54 electrons in a two-dimensional parabolic dot

N = 54 electrons have H = Σ½(pᵢ² + rᵢ²) + ΣV(rᵢⱼ) on ℝ², in oscillator units, with V = 4/r for each of 1431 pair distances r. The ratio of the oscillator length to the effective Bohr radius is thus 4. E is the ground-state energy.

Bounds are rounded outwards (lower ones down, upper ones up). Gaps come from the printed numbers.

Filling shells gives 2 × 1 + 4 × 2 + 6 × 3 + 8 × 4 + 10 × 5 + 12 × 6 + 12 × 7 = 266 for V = 0, of which 265 is internal. Keeping fractions x of the internal kinetic energy and y of the trap leaves 265√(xy).

Tangent: convexity in r² gives 1/r ≥ 3/(2 × 6.15) − r²/(2 × 6.15³). Over 1431 pairs that uses 54 × 4/6.15³ = 0.92860 of the trap, so E ≥ 1 + 265√0.07140 + 8586/6.15, at least 1467.90.

Pairs: give them 0.4 of the kinetic energy and 0.96 of the trap, as 0.8p²/54 + 0.96r²/108 + 4/r each. Its levels are certified to be at least 1.0063 if even and 1.0067 if odd, and the Young diagram [2²⁷] allows the most even pairs, (1431 − 675)/2 = 378. So E ≥ 1 + 265√(0.6 × 0.04) + 378 × 1.0063 + 1053 × 1.0067 ≥ 1482.49. Giving them everything, as Hall and Post do, yields 1478.84.

Onsager: centre a countercharge 54 on the centre of mass, ρ = 0, with surface density ∝ √(8.1² − ρ²). In the plane its potential is at least 40.5π(1 − ρ²/131.22)/8.1, and its self-energy is 874.8π/8.1. Spreading each electron on a sphere of radius 8.1/√162 costs at most √162/8.1. As field energy is positive, ΣV + 0.957657 × ½Σρᵢ² ≥ 4 × (508.9380 − 84.8528) up to rounding, so E ≥ 1 + 265√0.042343 + 1696.3408, at least 1751.87.

From above, average the C(14, 12) determinants of least quanta at internal frequency Ω. By relative quanta q, with 1/r in units of √(πΩ/2):
q | pairs | ⟨1/r⟩ | product
0 | 64.8809 | 1 | 64.8809
1 | 271.0385 | 1/2 | 135.5193
2 | 101.4880 | 1/2 | 50.7440
3 | 299.5475 | 3/8 | 112.3303
4 | 92.2919 | 3/8 | 34.6095
5 | 239.1274 | 5/16 | 74.7273
6 | 65.6502 | 5/16 | 20.5157
7 | 151.7993 | 35/128 | 41.5076
8 | 36.7099 | 35/128 | 10.0379
9 | 72.3678 | 63/256 | 17.8093
10 | 14.1598 | 63/256 | 3.4846
11 | 19.8119 | 231/1024 | 4.4693
12 | 2.1269 | 231/1024 | 0.4798
The sum is 571.1155, so the energy is 1 + 132.5(Ω + 1/Ω) + 2863.1485√Ω, and Ω = 0.2 gives E ≤ 1970.44.

Relative to the shift 1970.44 − 266, the gaps are 29% for the tangent, 29% for pairs and 13% for Onsager, so 1751.87 ≤ E ≤ 1970.44.

For other N:
N | free | tangent point | tangent bound | radius | Onsager | Ω | upper
27 | 95 | 4.9 | 457.71 | 6.5 | 511.14 | 0.23 | 606.37
53 | 259 | 6.1 | 1422.69 | 8.05 | 1695.31 | 0.2 | 1909.24
55 | 273 | 6.2 | 1513.52 | 8.15 | 1809.19 | 0.2 | 2032.42
108 | 750 | 7.7 | 4676.96 | 10.2 | 5856.50 | 0.18 | 6356.08